Testing a trial state with one node for a quadratic-plus-quartic potential in three dimensions

(a) A particle in three dimensions has H = −∇² + V with V = 2r⁴ + r² (ħ²/2m = 1). E₀ < E₁ < … are its levels among radial states. Here ∇²ψ = ψ″ + 2ψ′/r, with weight r². The state ψ = (r² − 2/3)φ with φ = e^(−r²) has as many nodes as the eigenfunction of E₁, and mean energy C. Prove or refute the claim E₁ ≤ C.
(b) E₀ < E₁ < … are its levels with angular momentum ℓ = 3. Writing ψ = r³Yf(r), with Y a spherical harmonic, makes f a radial function in 9 dimensions, with ∇²f = f″ + 8f′/r and weight r⁸. The state f = (r² − 3/2)φ with φ = e^(−3r²/2) has as many nodes as the eigenfunction of E₁, and mean energy C. The rest is as in (a).

Bounds are rounded outwards (lower ones down, upper ones up), and C is rounded towards E₁. Gaps and percentages come from the rounded numbers as printed.

(a) The variational principle covers the trial state only if it is orthogonal to the exact lowest state. Here ψ′/φ = 10r/3 − 2r³. Averaging over the normalized φ², ⟨rⁿ⁺²⟩/⟨rⁿ⟩ = (n + 3)/4, so ⟨r²⟩ = 3/4, ⟨r⁴⟩ = 15/16, ⟨r⁶⟩ = 105/64 and ⟨r⁸⟩ = 945/256. Then
  norm = ⟨r⁴ − 4r²/3 + 4/9⟩ = 15/16 − 1 + 4/9 = 55/144
  kinetic = ⟨4r⁶ − 40r⁴/3 + 100r²/9⟩ = 105/16 − 25/2 + 25/3 = 115/48
  potential = ⟨2r⁸ − 5r⁶/3 − 4r⁴/9 + 4r²/9⟩ = 945/128 − 175/64 − 5/12 + 1/3 = 1753/384
so C = (115/48 + 1753/384)/(55/144) = 729/40 > 18.22.

The harmonic potential V₀ = 25r²/4 has levels eₙ = (5/2)(4n + 3). Since
  V − V₀ + 7/2 = 2r⁴ − 21r²/4 + 7/2 = 2(r² − 21/16)² + 7/128 ≥ 0
min–max gives E₁ ≥ 35/2 − 7/2 = 14.

A second Ritz value is always an upper bound. Take φ = e^(−4r²/3) and the orthogonal χ = (r² − 9/16)φ. Matrix elements are taken as (g, Hh) = ∫(g′h′ + Vgh). Averaging over the normalized φ², ⟨rⁿ⁺²⟩/⟨rⁿ⟩ = 3(n + 3)/16, so ⟨r²⟩ = 9/16, ⟨r⁴⟩ = 135/256, ⟨r⁶⟩ = 2835/4096 and ⟨r⁸⟩ = 76545/65536. Then
  (φ, Hφ) = ⟨2r⁴ + 73r²/9⟩ = 135/128 + 73/16 = 719/128
  (φ, Hχ) = ⟨2r⁶ + 503r⁴/72 − 475r²/48⟩ = 2835/2048 + 7545/2048 − 1425/256 = −255/512
  (χ, Hχ) = ⟨2r⁸ + 211r⁶/36 − 7357r⁴/384 + 3217r²/256⟩ = 76545/32768 + 66465/16384 − 331065/32768 + 28953/4096 = 55017/16384
  ‖χ‖² = ⟨r⁴ − 9r²/8 + 81/256⟩ = 135/256 − 81/128 + 81/256 = 27/128
The Ritz values solve (E − 719/128)(E − 6113/384) = 7225/6144, so E₀ ≤ 4135/384 − √((989/192)² + 7225/6144) < 5.51 and E₁ ≤ 4135/384 + √((989/192)² + 7225/6144) < 16.04. That is less than C, so the claim is true here.

So 14.00 ≤ E₁ ≤ 16.04, a gap of 20% of the spacing E₁ − E₀ (10.4). Numerically (uncertified) E₁ ≈ 15.885. On the same scale the lower bound misses it by 18%, and the upper by 1.5%.

(b) Here f′/φ = 13r/2 − 3r³. Averaging over the normalized φ², ⟨rⁿ⁺²⟩/⟨rⁿ⟩ = (n + 9)/6, so ⟨r²⟩ = 3/2, ⟨r⁴⟩ = 11/4, ⟨r⁶⟩ = 143/24 and ⟨r⁸⟩ = 715/48. Then
  norm = ⟨r⁴ − 3r² + 9/4⟩ = 11/4 − 9/2 + 9/4 = 1/2
  kinetic = ⟨9r⁶ − 39r⁴ + 169r²/4⟩ = 429/8 − 429/4 + 507/8 = 39/4
  potential = ⟨2r⁸ − 5r⁶ + 3r⁴/2 + 9r²/4⟩ = 715/24 − 715/24 + 33/8 + 27/8 = 15/2
so C = (39/4 + 15/2)/(1/2) = 69/2 = 34.5.

The harmonic potential V₀ = 9r² has levels eₙ = 3(4n + 9). Since
  V − V₀ + 8 = 2r⁴ − 8r² + 8 = 2(r² − 2)² ≥ 0
min–max gives E₁ ≥ 39 − 8 = 31.

Take φ = √r·e^(−7r²/4) and the orthogonal χ = (r² − 10/7)φ. Averaging over the normalized φ², ⟨rⁿ⁺²⟩/⟨rⁿ⟩ = (n + 10)/7, so ⟨1/r²⟩ = 7/8, ⟨r²⟩ = 10/7, ⟨r⁴⟩ = 120/49, ⟨r⁶⟩ = 240/49 and ⟨r⁸⟩ = 3840/343. Then
  (φ, Hφ) = ⟨2r⁴ + 53r²/4 − 7/2 + 1/(4r²)⟩ = 240/49 + 265/14 − 7/2 + 7/32 = 32215/1568
  (φ, Hχ) = ⟨2r⁶ + 291r⁴/28 − 206r²/7 + 25/4 − 5/(14r²)⟩ = 480/49 + 8730/343 − 2060/49 + 25/4 − 5/16 = −4695/5488
  (χ, Hχ) = ⟨2r⁸ + 211r⁶/28 − 5025r⁴/98 + 12405r²/196 − 75/7 + 25/(49r²)⟩ = 7680/343 + 12660/343 − 301500/2401 + 62025/686 − 75/7 + 25/56 = 266515/19208
  ‖χ‖² = ⟨r⁴ − 20r²/7 + 100/49⟩ = 120/49 − 200/49 + 100/49 = 20/49
The Ritz values solve (E − 32215/1568)(E − 53303/1568) = 4408605/2458624, so E₀ ≤ 42759/1568 − √((659/98)² + 4408605/2458624) < 20.42 and E₁ ≤ 42759/1568 + √((659/98)² + 4408605/2458624) < 34.13. That is less than C, so the claim is true here.

So 31.00 ≤ E₁ ≤ 34.13, a gap of 23% of the spacing E₁ − E₀ (13.6). Numerically (uncertified) E₁ ≈ 34.035. On the same scale the lower bound misses it by 22%, and the upper by 0.70%.